Temple and Lehmann bounds for the exponential well in two dimensions, |m| = 1

In the continuum in two dimensions, H = −∇² + V(r) (ħ = 1, mass ½), with V(r) = −400e^(−r). Bound the lowest level E with |m| = 1, using N-term polynomials in r times r^(3/2) e^(−7r) or in r² times r^(3/2) e^(−10r²) as reduced radial functions. Errors are relative to the binding energy.

Bounds are rounded outwards (lower ones down, upper ones up), and Temple's parameter ρ is rounded down. Errors and the gap come from the printed numbers.

Temple's bound, E ≥ ⟨H⟩ − σ²/(ρ − ⟨H⟩) with σ² = ⟨H²⟩ − ⟨H⟩², follows from (H − E)(H − ρ) ≥ 0. It needs a ρ above ⟨H⟩ and no higher than the rest of this sector's spectrum. Interval arithmetic shows V + 0.75/r² ≥ −141.86 + 1.699056/sinh²(1.8r) − 206.55 sech²(1.8r). That Pöschl–Teller potential, a constant plus α²s(s − 1)/sinh²(αr) − α²b(b + 1) sech²(αr) with α = 1.8, s = 1.38 and b = 7.5, adds −α²(b − s − 2n)² to that constant for n nodes. It therefore has its second level at −141.86 − (1.8·4.12)² ≈ −196.86, so take ρ = −197. For reference, node counting gives −259.456153 < E < −259.456152. The tables give the N-term Ritz upper bound, that state's variance and Temple bound, and Lehmann's lower bound. Brackets give errors from the middle of the node count's interval.

For u = r^(3/2) e^(−7r), Hu/u = 21/r − 49 − 400e^(−r). ⟨1/r⟩ = 14/3 ≈ 4.666667 and ⟨e^(−r)⟩ = 38416/50625 ≈ 0.7588346, so ⟨H⟩ ≈ −254.5338. The square is 441/r² − 2058/r + 2401 − 16800e^(−r)/r + 39200e^(−r) + 160000e^(−2r), so ⟨H²⟩ ≈ 14406.0 − 9604.0 + 2401.0 − 63742.1 + 29746.3 + 93789.1 ≈ 66996.3 and σ² ≈ 2208.8. Temple subtracts 2208.8/57.534 ≈ 38.39.
With u normalized and ru added, the matrices of 1, H and H² are S ≈ [[1, 0.285714], [0.285714, 0.102041]], H ≈ [[−254.534, −73.9424], [−73.9424, −24.9808]] and G ≈ [[66996.3, 18934.7], [18934.7, 6224.63]]. From the unrounded entries, Ritz's equation is λ² + 426.342λ + 43658.2 ≈ 0. Lehmann's bound, the best Temple bound in the span, is the root below ρ of det(G − ρH − λ(H − ρS)), here λ² − 95.3126λ − 92916.1 ≈ 0.
N | Ritz | its σ² | its Temple bound | Lehmann
1 | −254.5 (1.9%) | 2210 | −293 (13%) | −293 (13%)
2 | −255.4 (1.6%) | 1220 | −277 (6.8%) | −260.9 (0.56%)
3 | −258.97 (0.19%) | 74.0 | −260.17 (0.28%) | −259.77 (0.12%)
4 | −259.359 (0.037%) | 119 | −261.3 (0.71%) | −259.74 (0.11%)
6 | −259.4395 (0.0064%) | 8.16 | −259.58 (0.048%) | −259.485 (0.011%)
8 | −259.45530 (0.00033%) | 2.01 | −259.488 (0.012%) | −259.4636 (0.0029%)
At N = 8 (60 ms), the Ritz state's innermost 1% of probability carries 85% of σ², and its outermost 1% carries 2%. The node count's ρ = −194.6 would take Lehmann's bound to −259.45702 (0.00033%).

For u = r^(3/2) e^(−10r²), Hu/u = 80 − 400r² − 400e^(−r). ⟨r²⟩ = 0.1 and ⟨e^(−r)⟩ ≈ 0.74713246, so ⟨H⟩ ≈ −258.85298. The square is 6400 − 64000r² + 160000r⁴ − 64000e^(−r) + 320000r²e^(−r) + 160000e^(−2r), so ⟨H²⟩ ≈ 6400.00 − 6400.00 + 2400.00 − 47816.48 + 22199.64 + 90313.46 ≈ 67096.62 and σ² ≈ 91.75. Temple subtracts 91.75/61.85 ≈ 1.483.
Adding r²u gives S ≈ [[1, 0.1], [0.1, 0.015]], H ≈ [[−258.853, −25.7495], [−25.7495, −3.51281]] and G ≈ [[67096.6, 6650.84], [6650.84, 841.666]]. From the unrounded entries, Ritz's equation is λ² + 449.1383λ + 49252.25 ≈ 0. Lehmann's is λ² + 408.8503λ + 38668.68 ≈ 0.
N | Ritz | its σ² | its Temple bound | Lehmann
1 | −258.85 (0.23%) | 91.7 | −260.34 (0.34%) | −260.34 (0.34%)
2 | −258.906 (0.21%) | 86.5 | −260.31 (0.33%) | −260.30 (0.33%)
3 | −259.391 (0.025%) | 19.8 | −259.71 (0.098%) | −259.65 (0.075%)
4 | −259.418 (0.015%) | 12.9 | −259.63 (0.067%) | −259.62 (0.063%)
6 | −259.4495 (0.0026%) | 3.62 | −259.508 (0.020%) | −259.505 (0.019%)
8 | −259.4542 (0.00075%) | 1.45 | −259.478 (0.0084%) | −259.477 (0.0080%)
At N = 8 (1.0 s), the Ritz state's innermost 1% of probability carries 44% of σ², and its outermost 1% carries 9%.

With ρ = −197, the tables give at best −259.4636 ≤ E ≤ −259.45530, a gap of 0.0032%.